Local energies of the spin-1 XYZ chain with rhombic anisotropy

Each site n ∈ ℤ has a spin Sₙ of length 1 (ħ = 1), and

H = Σₙ [−SˣₙSˣₙ₊₁ − 0.5 SʸₙSʸₙ₊₁ − 2 SᶻₙSᶻₙ₊₁ − [(Sˣₙ)² − (Sʸₙ)²]].

Bound the ground-state energy per site, e, by Barta's inequality with Jastrow functions.

Bounds are rounded outwards (lower ones down, upper ones and ⟨H⟩ up), but a fraction's decimal after ≈ is rounded to the nearest. Gaps come from the printed bounds.

No off-diagonal element in the z basis is positive. The ground state is then nonnegative, so for any ψ > 0, e is an average of the local energy Hψ/ψ per site over configurations, and at least its minimum. For spins of length s and z component m, put ψ = φ Π √binomial(2s, s + m). A step from m to m ± 1 then contributes s ∓ m in place of a square root. In patterns, +, 0 and − are m = 1, 0 and −1.

For φ = 1 the local energy is −3.5 on the repeated pattern +, −1 on 0, −1.5 on +0, −0.5 on +−, −13/6 on ++0 and −2.5 on +++0, and a search of all patterns finds nothing lower than −3.5.

For φ = Πₙ u^((Sᶻₙ)²), lowering Sᶻₙ and lowering Sᶻₙ₊₁ multiplies φ by u^(−2Sᶻₙ − 2Sᶻₙ₊₁ + 2); lowering Sᶻₙ and raising Sᶻₙ₊₁, by u^(−2Sᶻₙ + 2Sᶻₙ₊₁ + 2); lowering Sᶻₙ twice, by 1 (with the values before the move).

pattern | local energy | at u = 5/3
+ | −3 − 0.5u⁻² | −3.1800
0 | −u² | −2.7778
+0 | −1.5 | −1.5000
+− | 1 − 1.5u⁻² | 0.4600
+++0 | −2.25 − 0.25u⁻² | −2.3400

Each piece of the local energy depends on at most two consecutive spins, so a configuration is a path through overlapping words, and the lowest is a cycle. The table shows a few, including the lowest from a search of them all, the pattern +, so e ≥ −3.18. In units of 1/450, the pieces that depend on a word's last spin and on none later add up to −1431 on ++, −450 on +0, 207 on +−, −900 on 0+, −1250 on 00, −900 on 0−, 207 on −+, −450 on −0, −1431 on −−. Each is at least −1431.

For φ = Πₙ u^((Sᶻₙ)²) v^(SᶻₙSᶻₙ₊₁), lowering Sᶻₙ and lowering Sᶻₙ₊₁ multiplies φ by u^(−2Sᶻₙ − 2Sᶻₙ₊₁ + 2) v^(−Sᶻₙ₋₁ − Sᶻₙ − Sᶻₙ₊₁ − Sᶻₙ₊₂ + 1); lowering Sᶻₙ and raising Sᶻₙ₊₁, by u^(−2Sᶻₙ + 2Sᶻₙ₊₁ + 2) v^(−Sᶻₙ₋₁ + Sᶻₙ − Sᶻₙ₊₁ + Sᶻₙ₊₂ − 1); lowering Sᶻₙ twice, by v^(−2Sᶻₙ₋₁ − 2Sᶻₙ₊₁).

pattern | local energy | at u = 13/8, v = 13/10
+ | −2 − 0.5u⁻²v⁻³ − v⁻⁴ | −2.43631
0 | −0.75u²v⁻¹ − 0.25u²v | −2.3816
+0 | −0.5 − 0.25v⁻¹ − 0.75v | −1.6673
+− | 2 − 1.5u⁻²v³ − v⁴ | −2.1041

With words of four spins, the search finds no cycle below the pattern +, so e ≥ −2.4364.

For φ = Πₙ u^((Sᶻₙ)²) v^(SᶻₙSᶻₙ₊₁) w^(SᶻₙSᶻₙ₊₂), lowering Sᶻₙ and lowering Sᶻₙ₊₁ multiplies φ by u^(−2Sᶻₙ − 2Sᶻₙ₊₁ + 2) v^(−Sᶻₙ₋₁ − Sᶻₙ − Sᶻₙ₊₁ − Sᶻₙ₊₂ + 1) w^(−Sᶻₙ₋₂ − Sᶻₙ₋₁ − Sᶻₙ₊₂ − Sᶻₙ₊₃); lowering Sᶻₙ and raising Sᶻₙ₊₁, by u^(−2Sᶻₙ + 2Sᶻₙ₊₁ + 2) v^(−Sᶻₙ₋₁ + Sᶻₙ − Sᶻₙ₊₁ + Sᶻₙ₊₂ − 1) w^(−Sᶻₙ₋₂ + Sᶻₙ₋₁ − Sᶻₙ₊₂ + Sᶻₙ₊₃); lowering Sᶻₙ twice, by v^(−2Sᶻₙ₋₁ − 2Sᶻₙ₊₁) w^(−2Sᶻₙ₋₂ − 2Sᶻₙ₊₂).

pattern | local energy | at u = 8/5, v = 11/8, w = 16/15
+ | −2 − 0.5u⁻²v⁻³w⁻⁴ − v⁻⁴w⁻⁴ | −2.2741
0 | −0.75u²v⁻¹ − 0.25u²v | −2.2764
+0 | −0.25v⁻¹w⁻² − 0.5w⁻⁴ − 0.75vw⁻² | −1.4524
+− | 2 − 1.5u⁻²v³w⁻⁴ − v⁴w⁻⁴ | −1.9378
++− | −(1/6)u⁻²v − u⁻²vw² − (1/3)v⁴w⁴ | −2.2431

With words of six spins, the search finds no cycle below the pattern 0, so e ≥ −626/275 ≈ −2.2764.

A matrix-product state of bond dimension 32 gives e ≤ −2.164. Each row below optimizes one factor for every product of z components of its type and of even degree. The factors printed above were simplified, so a row of the same type can do better. A gap is the distance to −2.164 as a fraction of |e| ≈ 2.164.

products | factors | e ≥ | gap | some lowest patterns | ⟨H⟩ in ψ | time
one site | 1 | −3.159 | 46% | +, 0 | −1.490 | 0.01 s
pairs, distance ≤ 1 | 2 | −2.403 | 11% | +, 0, +− | −1.840 | 0.01 s
pairs, distance ≤ 2 | 3 | −2.270 | 4.9% | +, 0, +− | −1.895 | 0.01 s
pairs, distance ≤ 3 | 4 | −2.239 | 3.5% | +, 0, ++− | −1.907 | 0.04 s
pairs, distance ≤ 4 | 5 | −2.228 | 3.0% | +, 0, +++− | not computed | 0.4 s
degree ≤ 4, distance ≤ 2 | 8 | −2.222 | 2.7% | +, ++−, +00 | −1.963 | 0.03 s
degree ≤ 4, distance ≤ 3 | 17 | −2.189 | 1.2% | +, +−, +00 | −2.013 | 0.2 s

So local energies and that state give −2.189 ≤ e ≤ −2.164. The lower bound comes from the optimized factors of the row “degree ≤ 4, distance ≤ 3”, by a separate certificate that is not printed. For comparison, locally translation-invariant density matrices on four spins give e ≥ −2.188 (0.05 s). Altogether, with those density matrices, −2.188 ≤ e ≤ −2.164.